Ground state of a quantum graph with one independent loop and four Dirichlet ends

The wires are AB, AC, DF, GH, GI, HI, CO, FO, HO of length 1; AD, CE, FG, IJ, DO of length 2. On each, the Hamiltonian is −d²/dx². At an end marked O, ψ = 0. At the vertices A to J, ψ is continuous and its outgoing slopes add up to zero. Bound the lowest level λ₁.

Bounds are rounded outwards (lower ones down, upper ones up), and the tabulated energies are rounded up. Gaps come from the printed bounds.

The total length is 19, and cutting AB, CE or IJ would isolate a part from O, so rearrangement onto an interval with one free end gives λ₁ ≥ π²/1444 ≥ 0.00683.

The torsion function w solves −w″ = 1. Its vertex values, named after the vertices, obey Σ(own − neighbour's)/ℓ = Σℓ/2, summed over a vertex's wires, of lengths ℓ:

5A − 2B − 2C − D = 4
−2A + 2B = 1
−2A + 5C − E = 4
−A + 4D − 2F = 5
−C + E = 2
−2D + 5F − G = 4
−F + 5G − 2H − 2I = 4
−2G + 6H − 2I = 3
−2G − 2H + 5I − J = 4
−I + J = 2

So (A, B, C, D, E, F, G, H, I, J) = (1692, 1823, 1239, 1288, 1763, 1075, 1751, 1365, 1951, 2475)/262.

wire | ℓ | w, with x from the first end | maximum | ∫w | ∫w²
AB | 1 | 846/131 + x − x²/2 | 6.958 at B | 6.79 | 46.1
AC | 1 | 846/131 − 161x/131 − x²/2 | 6.458 at A | 5.68 | 32.5
AD | 2 | 846/131 + 30x/131 − x²/2 | 6.484 at x = 30/131 | 12.04 | 72.9
CE | 2 | 1239/262 + 2x − x²/2 | 6.729 at E | 12.12 | 74.2
DF | 1 | 644/131 − 41x/131 − x²/2 | 4.916 at D | 4.59 | 21.2
FG | 2 | 1075/262 + 300x/131 − x²/2 | 6.683 at G | 11.45 | 66.7
GH | 1 | 1751/262 − 255x/262 − x²/2 | 6.683 at G | 6.03 | 36.5
GI | 1 | 1751/262 + 331x/262 − x²/2 | 7.447 at I | 7.15 | 51.1
HI | 1 | 1365/262 + 717x/262 − x²/2 | 7.447 at I | 6.41 | 41.5
IJ | 2 | 1951/262 + 2x − x²/2 | 9.447 at J | 17.56 | 154.9
CO | 1 | 1239/262 − 554x/131 − x²/2 | 4.729 at C | 2.45 | 7.9
DO | 2 | 644/131 − 191x/131 − x²/2 | 4.916 at D | 5.58 | 19.7
FO | 1 | 1075/262 − 472x/131 − x²/2 | 4.103 at F | 2.13 | 6.0
HO | 1 | 1365/262 − 617x/131 − x²/2 | 5.210 at H | 2.69 | 9.5

For a positive function, the least value of −w″/w is a lower bound (Barta), so λ₁ ≥ 1/max w ≥ 0.1058. As a trial state, w gives λ₁ ≤ ∫w/∫w² ≈ 102.7/640.7, at most 0.1603.

Grounding one more vertex (ψ = 0 there) gives a lowest level of at most λ₂. The new torsion function peaks at 237/26 for A, 9.253 for B, 9.266 for C, 8.660 for D, 9.373 for E, 175/22 for F, 175/27 for G, 6.649 for H, 6.597 for I and 6.781 for J. With G grounded it has A = 161/27, B = 349/54, C = 121/27, D = 106/27, E = 175/27, F = 64/27, H = 6/5, I = 21/10, J = 41/10 and peaks at E, so Barta gives λ₂ ≥ 0.154.

With more digits, the energy of w is 102.68/640.72 ≈ 0.16026, and its variance is 19/640.72 − 0.16026² ≈ 0.00397. Temple's inequality needs λ₂ above that energy, so 0.154 is of no use with w. Each further step solves −v″ = w and replaces w by v. The table gives its energy and variance, and Temple's bound both with λ₂ ≥ 0.154 and with λ₂ ≥ 0.201, which an exact count of levels proves.

step | upper | variance | lower, with 0.154 | with 0.201 | smaller gap/upper | time so far
1 | 0.1603 | 0.00397 | no bound | 0.0627 | 61% | <1 ms
2 | 0.15512 | 0.000256 | no bound | 0.1495 | 3.6% | 2 ms
3 | 0.1533 | 0.00012 | no bound | 0.1507 | 1.7% | 5 ms
4 | 0.152262 | 6.64×10⁻⁵ | 0.1140 | 0.1508 | 0.96% | 8 ms

With the bound on λ₂ at 1.32 times the last energy, this converges slowly. On a wire of length ℓ, a solution of energy k² is fixed by its end values, which allows an exact count. The number of levels below k² is Σ⌊kℓ/π⌋ plus the number of negative Gaussian pivots of the vertex matrix with diagonal Σ cot kℓ and off-diagonals −1/sin kℓ.

Here every kℓ is below π, so only the pivots count.

k | pivots, A to J | count
0.3884 | 5.91, 1.26, 3.62, 3.39, 0.386, 3.48, 5.32, 6.02, 2.00, 0.00059 | 0
0.3885 | 5.90, 1.26, 3.62, 3.39, 0.385, 3.47, 5.32, 6.02, 2.00, −0.00013 | 1

The count alone gives 0.150854 ≤ λ₁ ≤ 0.150933.